The hyperfine ground state of a donor with 65 nuclei

A spin 1/2, S₁, has H = Σ A S₁·I (model values, MHz) with 1 × ⁷⁵As (I = 3/2, A = 50), 2 × ²⁹Si (I = 1/2, A = 24), 4 × ²⁹Si (I = 1/2, A = 15), 4 × ²⁹Si (I = 1/2, A = 10), 6 × ²⁹Si (I = 1/2, A = 6), 24 × ²⁹Si (I = 1/2, A = 5) and 24 × ²⁹Si (I = 1/2, A = 2). Bound the lowest energy E₀.

Bounds are rounded outwards (lower ones down, upper ones up), term by term in the sums for δ. Errors come from the printed bounds.

E₀ is at least the sum of the minima of H's parts, and for spins a ≤ b a dot product lies between −a(b+1) and ab. Nucleus by nucleus, E₀ ≥ −50×(1/2)×(3/2 + 1) − 2×24×(1/2)×(1/2 + 1) − 4×15×(1/2)×(1/2 + 1) − 4×10×(1/2)×(1/2 + 1) − 6×6×(1/2)×(1/2 + 1) − 24×5×(1/2)×(1/2 + 1) − 24×2×(1/2)×(1/2 + 1) = −326.5.

Call the groups' total spins S₂ to S₈. A star of bonds has no sign problem, so by Perron–Frobenius the ground state has each at its largest size, K = 3/2 for S₂, 2×1/2 = 1 for S₃, 4×1/2 = 2 for S₄, 4×1/2 = 2 for S₅, 6×1/2 = 3 for S₆, 24×1/2 = 12 for S₇ and 24×1/2 = 12 for S₈. Lieb–Mattis gives its total spin, S = |3/2 + 1 + 2 + 2 + 3 + 12 + 12 − 1/2| = 33. The collinear state gives E₀ ≤ −(1/2)×(50×3/2 + 24×1 + 15×2 + 10×2 + 6×3 + 5×12 + 2×12) = −125.5, and group by group E₀ ≥ −50×(1/2)×(3/2 + 1) − 24×(1/2)×(1 + 1) − 15×(1/2)×(2 + 1) − 10×(1/2)×(2 + 1) − 6×(1/2)×(3 + 1) − 5×(1/2)×(12 + 1) − 2×(1/2)×(12 + 1) = −181.5.

Slice the couplings into nested layers, each with one coupling to a sum of spins S(…):
  26 S₁·S₂ ≥ −26×(1/2)×(3/2 + 1) = −32.5
  9 S₁·S(2,3) ≥ −9×(1/2)×(5/2 + 1) = −15.75
  5 S₁·S(2,3,4) ≥ −5×(1/2)×(9/2 + 1) = −13.75
  4 S₁·S(2,3,4,5) ≥ −4×(1/2)×(13/2 + 1) = −15
  S₁·S(2…6) ≥ −1×(1/2)×(19/2 + 1) = −5.25
  3 S₁·S(2…7) ≥ −3×(1/2)×(43/2 + 1) = −33.75
  2 S₁·S(2…8) ≥ −2×(1/2)×(67/2 + 1) = −34.5
So E₀ ≥ −150.5.

For spin 1/2 and A > 0 the ground state has every group up and the central spin down, mixed with single flip-flops. Its energy is −ΣAK/2 − δ, where the secular equation reads δ = Σ A²K/(2ΣAK + 2δ − A). Here 2ΣAK = 502 and A²K = 50²×3/2 = 3750, 24²×1 = 576, 15²×2 = 450, 10²×2 = 200, 6²×3 = 108, 5²×12 = 300, 2²×12 = 48. The right side falls with δ, so upper and lower bounds alternate, starting from half the largest A:
  δ ≤ 25 gives δ ≥ 3750/502 + 576/528 + 450/537 + 200/542 + 108/546 + 300/547 + 48/550 ≥ 7.47 + 1.09 + 0.83 + 0.36 + 0.19 + 0.54 + 0.08 = 10.56
  δ ≥ 10.56 gives δ ≤ 3750/473.12 + 576/499.12 + 450/508.12 + 200/513.12 + 108/517.12 + 300/518.12 + 48/521.12 ≤ 7.93 + 1.16 + 0.89 + 0.39 + 0.21 + 0.58 + 0.1 = 11.26
  δ ≤ 11.26 gives δ ≥ 3750/474.52 + 576/500.52 + 450/509.52 + 200/514.52 + 108/518.52 + 300/519.52 + 48/522.52 ≥ 7.902 + 1.15 + 0.883 + 0.388 + 0.208 + 0.577 + 0.091 = 11.199
  δ ≥ 11.199 gives δ ≤ 3750/474.398 + 576/500.398 + 450/509.398 + 200/514.398 + 108/518.398 + 300/519.398 + 48/522.398 ≤ 7.905 + 1.152 + 0.884 + 0.389 + 0.209 + 0.578 + 0.092 = 11.209
So E₀ ≥ −(502/4 + 11.209) = −136.709, and E₀ ≤ −136.699.

From above, couple spins of sizes a and b to c (a ⊗ b → c), step by step. In a coupled state Sᵢ acts as gᵢS(X) (projection theorem), with g = 1 at first. Joining X to Y adds the energy G times the product S(X)·S(Y), where G = Σ A gᵢgⱼ over the bonds between them:
  Align S(2…7) to 43/2: g = 2/43 for spin 1, 3/43 for spin 3/2, 4/43 for spin 2, 6/43 for spin 3 and 24/43 for spin 12.
  S₁ with S(2…7), 1/2 ⊗ 43/2 → 21: product (462 − 0.75 − 483.75)/2 = −11.25, G = 50×(3/43) + 24×(2/43) + 15×(4/43) + 10×(4/43) + 6×(6/43) + 5×(24/43) = 454/43, energy −10215/86; g scales by (0.75 − 11.25)/462 = −1/44 and 45/44.
  S(1…7) with S₈, 21 ⊗ 12 → 33: product (1122 − 462 − 156)/2 = 252, G = 2×(−1/44) = −1/22, energy −126/11.
So E₀ ≤ −10215/86 − 126/11 < −130.23, with S = 33.

Diagonalizing 8 states certifies −136.7056 ≤ E₀ ≤ −136.7055 MHz. Measured from the upper end, and relative to the 11.2055 that it gains below the collinear state, the errors are 1694% for nuclei, 400% for groups, 123% for layers, 0.031% for δ's lower bound on E₀ and 58% for the coupled state. At total Sᶻ = 33, ⟨Sᶻ⟩ ≈ −0.456 for S₁, 1.468 for S₂, 0.996 for S₃, 1.997 for S₄, 1.999 for S₅, 2.999 for S₆, 11.998 for S₇ and 12.000 for S₈, which add up to it apart from rounding.